41 particles with the Yukawa repulsion exp(−2r)/r in a periodic 2D cell

41 identical classical particles lie in a periodic cell of area 41, which is a 1 : 3 rectangle. They and their images interact by v(r) = exp(−2r)/r. Enclose e₀, the least value of the energy per particle e.

Bounds, including those on the frustration, are rounded outwards (lower ones down, upper ones up). Gaps come from the printed bounds.

The edges are 3.697, 11.091, and the wave exp(2πik·x) with indices (n₁ n₂) has k² = q/123, where q = 9n₁² + n₂². Take Ewald's split v = s + w with s = ∫ exp(−τr²) exp(−1/τ) dτ/√(πτ) over τ > π, and let a hat denote the Fourier transform. Then e = b + ½ Σ s(r) + ½ Σ m ŵ(k). The first sum is over a particle's partners and images, averaged over particles, and the second over k ≠ 0, with m = |Σ exp(2πik·x)|²/1681. The constant is b = [ŵ(0) − w(0)]/2 = 0.36505. Both sums are nonnegative, so e₀ ≥ 0.3650.

A Bravais lattice fits if its reciprocal basis has integer indices with determinant ±41. The best found are:
basis | q | first three r (partners) | ½ Σ s | ½ Σ m ŵ | e, at most
(1 11) (3 −8) | 130, 145 | 1.028 (2), 1.086 (2), 1.115 (2) | 0.015660 | 0.013672 | 0.39439
(2 −9) (3 7) | 117, 130 | 0.975 (2), 1.028 (2), 1.364 (2) | 0.01949 | 0.01678 | 0.40132
(1 10) (4 −1) | 109, 145 | 0.941 (2), 1.086 (2), 1.282 (2) | 0.02054 | 0.01760 | 0.40319
(3 −5) (1 12) | 106, 153 | 0.928 (2), 1.115 (2), 1.253 (2) | 0.02137 | 0.01825 | 0.4047
None of 304 numerical descents beats the first.

Following Delsarte and Yudin, move a function g(x) = Σ g_k cos(2πk·x)/41 from the first sum to the second. Both stay nonnegative if g lies below s summed over images and g_k ≥ −ŵ(k), and the bound rises by [g₀ − g(0)]/2. Linear programs find g, and Taylor bounds on boxes prove the inequality. Gaps are relative to the 0.0293 between b and the upper bound. Unused waves have g_k = 0, so their ½ Σ m ŵ is dropped, which is listed for the best trial on the same scale. The relaxed (dual) optimum can give an unused wave an impossible m ≤ −0.002, and the first with k² < 5.5 is named.
q up to | waves | lower bound | gap | dropped | violated | seconds
40 | 44 | 0.3677 | 91% | 47% | m(1 6) = −0.30 | 0.3
82 | 84 | 0.3769 | 60% | 47% | m(2 7) = −0.67 | 0.5
136 | 140 | 0.3803 | 48% | 25% | m(4 5) = −0.19 | 0.7
274 | 290 | 0.39348 | 3.1% | under 0.1% | m(0 17) = −0.067 | 0.5
409 | 432 | 0.39377 | 2.1% | under 0.1% | m(5 14) = −0.011 | 2.2
613 | 652 | 0.39378 | 2.1% | under 0.1% | m(0 25) = −0.078 | 2.6
So 0.39378 ≤ e₀ ≤ 0.39439.

Some waves of the best certificate, with m averaged over those related by symmetry (uncertified; 0 means zero within the solvers' tolerance):
indices | number | q | k | ŵ | ŵ + g_k | m, relaxed | m, trial
(0 1) | 2 | 1 | 0.090 | 1.23 | 1.28 | 0 | 0
(0 2) | 2 | 4 | 0.180 | 0.982 | 1.03 | 0 | 0
(0 3) | 2 | 9 | 0.271 | 0.706 | 0.740 | 0 | 0
(1 10) | 4 | 109 | 0.941 | 0.0128 | 0.00309 | 0 | 0
(2 9) | 4 | 117 | 0.975 | 0.00987 | 0.0016 | 0 | 0
(3 6) | 4 | 117 | 0.975 | 0.00987 | 0.0012 | 0 | 0
(0 11) | 2 | 121 | 0.992 | 0.00867 | 0.0010 | 0 | 0
(1 11) | 4 | 130 | 1.028 | 0.00649 | 5.7×10⁻⁵ | 0 | 0.50
(3 7) | 4 | 130 | 1.028 | 0.00649 | 8.9×10⁻⁵ | 0 | 0
(2 10) | 4 | 136 | 1.052 | 0.00536 | 0 | 0.70 | 0
(0 12) | 2 | 144 | 1.082 | 0.00416 | 0 | 0.0096 | 0
(4 0) | 2 | 144 | 1.082 | 0.00416 | 0 | 0.82 | 0
(3 8) | 4 | 145 | 1.086 | 0.00404 | 0 | 0.035 | 0.50
(4 1) | 4 | 145 | 1.086 | 0.00404 | 0 | 0.020 | 0
(4 2) | 4 | 148 | 1.097 | 0.00367 | 0 | 0.065 | 0
(1 12) | 4 | 153 | 1.115 | 0.00314 | 0 | 0.028 | 0
(4 3) | 4 | 153 | 1.115 | 0.00314 | 0 | 0.0035 | 0.50
(2 11) | 4 | 157 | 1.130 | 0.00278 | 0 | 0.24 | 0
(4 4) | 4 | 160 | 1.141 | 0.00253 | 8.6×10⁻⁵ | 0 | 0
(3 9) | 4 | 162 | 1.148 | 0.00238 | 0.00042 | 0 | 0
(2 19) | 4 | 397 | 1.797 | 2.63×10⁻⁶ | 0.00015 | 0 | 0.50
Over all waves, and from unrounded values, the trial's ½ Σ (ŵ + g_k) m is 38% of the gap, with 25% from (2 19), and its pairs' s − g is the rest.

The infinite triangular crystal has e = 0.393543. This cell provably frustrates it, by between 0.00023 and 0.00085 per particle.